Is there a gap in a qubit chain with the moves 010 ↔ 100 and 011 ↔ 110?

Each site of an infinite chain has the states |0⟩, |1⟩, and H = Σhᵢ, where hᵢ acts on 3 consecutive sites as P₁ + P₂ + P₃, with orthogonal projectors on
P₁: |010⟩ − 2|100⟩
P₂: 2|011⟩ + 3|110⟩
P₃: the span of |001⟩, |101⟩, |111⟩
Bound Δ, the infimum of the positive spectrum over all finite defects and domain walls between zero-energy states.

All bounds are rounded outwards (lower ones down, upper ones up). The percentage width comes from the printed bounds, as does the percentage after “at least”, which is rounded down.

The moves conserve the count N(1). Up to period 3, the repeating pattern on which no term acts is 0.

Upper bounds. H maps a finite defect in such patterns only to other shapes and positions of it, and any positive level among these is at least Δ (z is the Bloch phase per step, tried at ±1). A search of hundreds of defects for low levels gave this example:
- …000 1 000… only hops, in steps of 1. On it 5H = 10 − 2z − 2z⁻¹. At z = 1 this is 6/5.

On 4 sites, h₁+h₂ splits the strings on which it acts into connected classes:
0001: 1
0010 0100 1000: [[6,−2,0], [−2,5,−2], [0,−2,4]]/5, eigenvalues 2/5, 1, 8/5
0011 0110 1010 1100: [[85,30,0,0], [30,65,0,30], [0,0,78,−26], [0,30,−26,97]]/65, characteristic polynomial (x − 1)(x − 2)(845x² − 1690x + 613), eigenvalues (65 − 2√290)/65, 1, (65 + 2√290)/65, 2
0101 1001 (and 2 more with this spectrum): [[6,−2], [−2,9]]/5, eigenvalues 1, 2
1111: 2

On 5 sites, h₁+h₂+h₃ has these classes:
00001: 1
00010 00100 01000 10000: [[6,−2,0,0], [−2,10,−2,0], [0,−2,5,−2], [0,0,−2,4]]/5, characteristic polynomial (x − 1)(25x³ − 100x² + 112x − 32), eigenvalues 0.439, 1, 1.28, 2.28
00011 00110 01010 01100 10010 10100 11000: [[85,30,0,0,0,0,0], [30,130,0,30,0,0,0], [0,0,91,−26,−26,0,0], [0,30,−26,117,0,0,30], [0,0,−26,0,130,−26,0], [0,0,0,0,−26,130,−26], [0,0,0,30,0,−26,97]]/65, eigenvalues 0.816, 1.10, 1.12, 1.87, …
00101 01001 10001: [[11,−2,0], [−2,10,−2], [0,−2,9]]/5, eigenvalues 7/5, 2, 13/5
00111 01101 10101 11001: [[150,30,0,0], [30,130,0,30], [0,0,143,−26], [0,30,−26,162]]/65, characteristic polynomial (x − 2)(x − 3)(845x² − 3380x + 3148), eigenvalues 1.48, 2, 2.52, 3
01011 01110 10011 10110 11010 11100: [[98,30,−26,0,0,0], [30,130,0,0,30,0], [−26,0,137,30,0,0], [0,0,30,130,0,30], [0,30,0,0,123,−26], [0,0,0,30,−26,162]]/65, eigenvalues 1, 20/13 (×2), 32/13 (×2), 3
01111 11011 11110: [[30,6,0], [6,26,6], [0,6,35]]/13, eigenvalues 20/13, 32/13, 3
10111 11101: [[30,6], [6,35]]/13, eigenvalues 2, 3
11111: 3

A short certificate, checked exactly, is M = 0.35{h₁,h₂} + 0.65{h₂,h₃} + {h₁,h₃} + ΣᵢΣ_P aᵢ(P) Pᵢ ≥ 0, where h = ΣP:
projector | a₁, a₂, a₃ | 1 − Σa
P₁ | 0.1, 0.4, −0.38 | 0.88
P₂ | 0.3, 1.1, −1.28 | 0.88
P₃ | −0.01, 0.12, 0.01 | 0.88
The anticommutators have total weight 1 at each distance up to 2, as in H², and farther terms commute and have products ≥ 0. So the translates of M add up to at most H² − 0.88H, and Δ ≥ 0.88.

Lower bounds. Let εₘ be the least nonzero level of m consecutive terms with open ends. Terms more than 2 apart commute, so their products are ≥ 0, and ‖h‖ ≤ 1. Squaring the block and adding its translates, as Knabe did, then gives Δ ≥ (mεₘ − 2²)/(m − 2), which no length below makes positive. More flexibly, a semidefinite program makes Σᵢⱼhᵢhⱼ/(m − |i − j|) − γΣhᵢ/m + Y⊗1 − 1⊗Y ≥ 0 on the block, where Y acts on the excited states of m − 1 terms, within each class of strings that they connect. Over all translates Y cancels and only distant products are missing, so H² ≥ γH and Δ ≥ γ.
m | largest matrix | εₘ ≥ | in the class of | unknowns in Y | γ | seconds
3 | 7 | 0.4387 | 00010 | 27 | 1.03 | 0.07
4 | 13 | 0.4419 | 000010 | 86 | 1.19999 | 0.08
5 | 24 | 0.4422 | 0000010 | – | not run | 0.02
6 | 46 | 0.4422 | 00000010 | – | not run | 0.03
7 | 86 | 0.4422 | 000000010 | – | not run | 0.04
8 | 166 | 0.4422 | 0000000010 | – | not run | 0.1
9 | 314 | 0.4422 | 00000000010 | – | not run | 0.6

What mattered at m = 4. Each version of that inequality is limited by a worst block state (uncertified), whose products at distance 0, 1, … add up to about the best γ, in units of its energy. With Y = 0 it has 39, 58, 3, <1% of its energy on successive terms, whereas Y forces equal shares.
version | % of its energy in the leading parts of h | products by distance | γ
Y = 0 | P₁: 95, P₃: 5 | 1.000, −0.814, 0.126, ≈0 | 0.311
no products beyond distance 2 | P₃: 58, P₁: 38, P₂: 4 | 1.000, −0.136, 0.170 | 1.03
full | P₃: 83, P₁: 17 | 1.000, −0.467, 0.667, ≈0 | 1.19999

So 1.19999 ≤ Δ ≤ 6/5, a width of under 0.001% of the upper bound. The level ε₉ ≤ 0.4423, with 37, 58, 5, <1, ≈0, ≈0, ≈0, ≈0, ≈0% of its energy on successive terms, lies at least 63% below Δ: the ends put it inside the bulk gap.